The first gap of a non-separable two-dimensional optical lattice, without searching the zone

An atom in the infinite continuum has H = −(∂x² + ∂y²) + V, of period 2π in each coordinate, with

V = −0.5 C₁ − 0.6 C₂ + 0.1 C₃ + 0.2 C₄
C₁ = cos x
C₂ = cos y
C₃ = cos x cos y
C₄ = cos 2y

All quantities are dimensionless, and Eₙ(k) is the nth Bloch level. Bound Δ = min E₂(k) − max E₁(k).

Bounds are rounded outwards (lower ones down, upper ones up). Percentages and bounds on Δ come from the printed numbers.

First compare with separable potentials. For factors in [−1, 1], a product falls short of 1 by at most the sum of their shortfalls, and is at most the mean of their squares. Both bounds are exact at the origin:

−1 + cos x + cos y ≤ C₃ ≤ 1/2 + (1/4) cos 2x + (1/4) cos 2y
V ≥ V₋ = −0.1 − 0.4 cos x − 0.5 cos y + 0.2 cos 2y
V ≤ V₊ = 0.05 − 0.5 cos x + 0.025 cos 2x − 0.6 cos y + 0.225 cos 2y

Their bands are sums of one-dimensional bands, whose edges are periodic or antiperiodic levels. Leaving out the constants:

axis | V₋: band 1 starts above | V₋: band 2 starts above | V₊: band 1 ends below
x | −0.076 | 0.427 | −0.024
y | −0.105 | 0.432 | −0.066

So E₁ ≤ 0.05 − 0.024 − 0.066 = −0.04 and, exciting along x, E₂ ≥ −0.1 + 0.427 − 0.105 = 0.222. That proves Δ ≥ 0.262.

Next put walls at x, y = ±π. Every Bloch state is allowed by free (Neumann) walls, and every state within hard (Dirichlet) walls obeys any Bloch condition. So at all k, E₂ is at least the second free level N₂, and E₁ at most the first hard level D₁. The box's states separate by parity. Term by term V ≥ −(0.5×1 + 0.6×1 + 0.1×1 + 0.2×1) = −1.4, and subdividing the cell proves V ≥ v = −0.857.

The factor cosⁿ(x/2) vanishes on the walls, and has ⟨−∂x²⟩ = n²/(8n − 4) and ⟨cos hx⟩ = n!²/[(n − h)!(n + h)!]. The product with n = 1 and 1 has kinetic energy 1/4 + 1/4, and ⟨C₁⟩ = 1/2, ⟨C₂⟩ = 1/2, ⟨C₃⟩ = 1/4 and ⟨C₄⟩ = 0. So D₁ ≤ −0.025.

N₂ is the least of the second all-even free level and the other parities' lowest ones. To see how one is bounded, take the lowest that is odd only in x.

function | kinetic energy t | mean square
f₁ = sin(x/2) | 0.25 | 1/2
f₂ = sin(x/2) cos y | 1.25 | 1/4
f₃ = sin(3x/2) | 2.25 | 1/2
f₄ = sin(3x/2) cos y | 3.25 | 1/4
f₅ = sin(x/2) cos 2y | 4.25 | 1/4
f₆ = sin(3x/2) cos 2y | 6.25 | 1/4
f₇ = sin(x/2) cos 3y | 9.25 | 1/4

C₁f₁ = −(1/2) f₁ + (1/2) f₃
C₂f₁ = f₂
C₃f₁ = −(1/2) f₂ + (1/2) f₄
C₄f₁ = f₅
Vf₁ = 0.25 f₁ − 0.65 f₂ − 0.25 f₃ + 0.05 f₄ + 0.2 f₅
C₁f₂ = −(1/2) f₂ + (1/2) f₄
C₂f₂ = (1/2) f₁ + (1/2) f₅
C₃f₂ = −(1/4) f₁ + (1/4) f₃ − (1/4) f₅ + (1/4) f₆
C₄f₂ = (1/2) f₂ + (1/2) f₇
Vf₂ = −0.325 f₁ + 0.35 f₂ + 0.025 f₃ − 0.25 f₄ − 0.325 f₅ + 0.025 f₆ + 0.1 f₇

Orthogonal to f₁ and f₂, H ≥ t + v ≥ 2.25 − 0.857 = 1.393. So E = 0.28 is a lower bound if the Schur complement of H − E on f₁ and f₂ is nonnegative. Each other function lowers that by at most the product of its couplings over t + v − E, which leaves 1/2 × [[a, b], [b, c]], with
a = 0.22 − 0.0625/1.113 − 0.00125/2.113 − 0.02/3.113 ≥ 0.156
c = 0.66 − 0.000625/1.113 − 0.03125/2.113 − 0.0528125/3.113 − 0.0003125/5.113 − 0.005/8.113 ≥ 0.627
|b| = |−0.325 + 0.00625/1.113 + 0.00625/2.113 + 0.0325/3.113| ≤ 0.306
As a > 0 and ac ≥ b², this level is at least 0.28. That is above the 0.222 from V₋.

In large bases of sines and cosines, Ritz's method and a Schur complement, with V ≥ −0.857 on the omitted functions, give:

walls | first function | its energy | lowest level | second level
free | 1 | 0 | [−0.243, −0.242] | [0.925, 0.926]
free | sin(y/2) | 0.55 | [0.334, 0.335] | –
free | sin(x/2) | 0.5 | [0.30375, 0.30376] | –
free | sin(x/2) sin(y/2) | 1.075 | [0.933, 0.934] | –
hard | cos(x/2) cos(y/2) | −0.025 | [−0.06143, −0.06142] | –

So N₂ ≥ 0.30375, from the sin(x/2) level, D₁ ≤ −0.06142, and Δ ≥ 0.36517. Conversely, E₂ ≤ 0.30376 at k = (1/2, 0) and E₁ ≥ −0.06143 at (1/2, 1/2), so Δ ≤ 0.36519. Reflected in the walls, a box's states are Bloch states, and here the walls lose nothing within the precision. Smaller bases, with at least one function for each level, fall short of that upper bound on Δ as follows.

kinetic energy up to | free functions | N₂ ≥ | D₁ ≤ | Δ ≥ | relative shortfall | time
1 | 6 | −0.04 | −0.02 | −0.02 | 105% | 14 ms
2.5 | 13 | 0.3020 | −0.0602 | 0.3622 | 0.82% | 19 ms
5 | 22 | 0.3037 | −0.0603 | 0.3640 | 0.33% | 8 ms
10 | 39 | 0.30375 | −0.06141 | 0.36516 | 0.0082% | 9 ms

Moving one pair of walls to 0 and 2π gives N₂ ≥ −0.149 and D₁ ≤ 0.376 for x; N₂ ≥ −0.16 and D₁ ≤ 0.416 for y. Each of these fails to separate the bands.